A donor near a hard surface in a strong magnetic field

A unit charge sits at the origin, and the electron is kept to −0.25 < z by a hard wall, with no image forces. In effective atomic units the nonrelativistic electron has H = ½(p + A)² − 10 − 1/r, with A = 10(−y, x, 0), so B = 20, and the lowest Landau level is at 0. In the 3D continuum, enclose E, the lowest level with L_z = −2.

Bounds, including those on constants and percentages, are rounded outwards (lower ones down, upper ones up), as are the least and greatest depths. Gaps and percentages come from the printed numbers.

The Landau level n costs 20n. Let Vₙ(z) be the attraction's element between levels 0 and n. A unit charge at the origin has V₀ = √10·[(3 − 4ζ² + 4ζ⁴)g + 6ζ − 4ζ³]/8, with ζ = √10·|z| and g = √π exp(ζ²) erfc ζ. That peaks at (3/8)√(10π) ≤ 2.11, where (Vₙ/V₀)² = 1/12, 3/128 and 5/512 for n = 1, 2, 3, and falls as 1/|z| − 0.15/|z|³. On n ≥ 1, a computed matrix norm gives 1/r ≤ 0.53n√B, so the attraction uses at most 0.53/√20 ≤ 0.12 of those levels' cost. Completing the square on them puts E between the lowest levels of the 1D wells V₀ and
  W = V₀ + Y/0.88,  Y = Σ Vₙχₙ over all n ≥ 1.
Freezing z gives χₙ = Vₙ/(20n), and Schur's test allows the smoothed χₙ = (20n + ½p_z²)⁻¹Vₙ, taken on the whole line. The table's Y is summed from unrounded Vₙ.
z | axial attraction | V₀ | V₁ | V₂ | frozen Y | smoothed Y
0 | ∞ | 2.10 | 0.607 | 0.32 | 0.022 | 0.018
0.125 | 8.00 | 2.01 | 0.530 | 0.26 | 0.016 | 0.014
0.25 | 4.00 | 1.81 | 0.395 | 0.16 | 0.0086 | 0.0084
0.5 | 2.00 | 1.39 | 0.194 | 0.054 | 0.0020 | 0.0023
1 | 1.00 | 0.882 | 0.0541 | 0.0073 | 1.5e-4 | 1.8e-4
2.5 | 0.400 | 0.391 | 0.00506 | 1.6e-4 | 1.3e-6 | 1.3e-6
10 | 0.100 | 0.0999 | 8.61e-5 | 1.8e-7 | 3.7e-10 | 3.7e-10

The nodes of u″ = −q²u, q² = 2(depth + ε), count the levels below ε. Take ε = −0.539 with the frozen W's greatest depth in each step, and ε = −0.404 with V₀'s least. Start from u(−0.25) = 0, and carry q and u′/u unrounded.
z | greatest | q | final u′/u | least | q | final u′/u
−0.25 to 0.17 | 2.13 | 1.78 | 1.92 | 1.8 | 1.67 | 1.98
0.17 to 0.31 | 1.96 | 1.69 | 1.19 | 1.69 | 1.60 | 1.26
0.31 to 0.43 | 1.71 | 1.53 | 0.789 | 1.49 | 1.47 | 0.862
0.43 to 0.55 | 1.51 | 1.39 | 0.506 | 1.32 | 1.35 | 0.580
0.55 to 0.67 | 1.33 | 1.26 | 0.296 | 1.17 | 1.24 | 0.369
0.67 to 0.79 | 1.18 | 1.13 | 0.137 | 1.05 | 1.14 | 0.204
0.79 to 0.93 | 1.06 | 1.02 | −0.00993 | 0.933 | 1.03 | 0.0529
0.93 to 1.1 | 0.936 | 0.891 | −0.146 | 0.816 | 0.908 | −0.0875
1.1 to 1.2 | 0.819 | 0.748 | −0.205 | 0.759 | 0.843 | −0.160
1.2 to 1.4 | 0.762 | 0.668 | −0.308 | 0.665 | 0.722 | −0.274
1.4 to 1.7 | 0.668 | 0.508 | −0.425 | 0.559 | 0.557 | −0.401
1.7 to 2 | 0.561 | 0.210 | −0.503 | 0.481 | 0.392 | −0.509
2 to 2.4 | 0.484 | 0.332i | −0.574 | 0.405 | 0.0447 | −0.641
2.4 to 3.1 | 0.407 | 0.514i | −0.645 | 0.317 | 0.417i | −0.926
Beyond 3.1 the depths 0.319 and 0 add a node if u′/u < −0.663 and −0.899. With 0 and 1 nodes, −0.539 ≤ E ≤ −0.404.

With fine steps, and χ₁ to χ_N smoothed and used in the trial f(z)(|0⟩ + Σχₙ|n⟩):
N | lower | upper | gap/binding | seconds
0 | −0.4779 | −0.4764 | 0.31% | 0.2
1 | −0.47780 | −0.47728 | 0.11% | 0.2
3 | −0.47779 | −0.47737 | 0.088% | 0.2
10 | −0.47779 | −0.47738 | 0.086% | 0.2
Relative gaps use the electron's binding energy at the best upper bound, 0.47738. The adiabatic approximation, which keeps V₀ alone, has its level between −0.47647 and −0.47641. So the fine steps account for a gap of at most 0.013%, and that approximation misses between 0.19% and 0.29% of the binding.

The adiabatic state has ⟨V₀⟩ ≈ 0.828, ⟨z⟩ ≈ 1.5 and √⟨z²⟩ ≈ 1.71 (uncertified), and rms distance from the axis √(6/20) ≈ 0.548.

Varying B:
B | lower | upper
20 | −0.47779 | −0.47738
60 | −0.66573 | −0.66547
140 | −0.88720 | −0.88697
300 | −1.19600 | −1.19577
600 | −1.63033 | −1.63007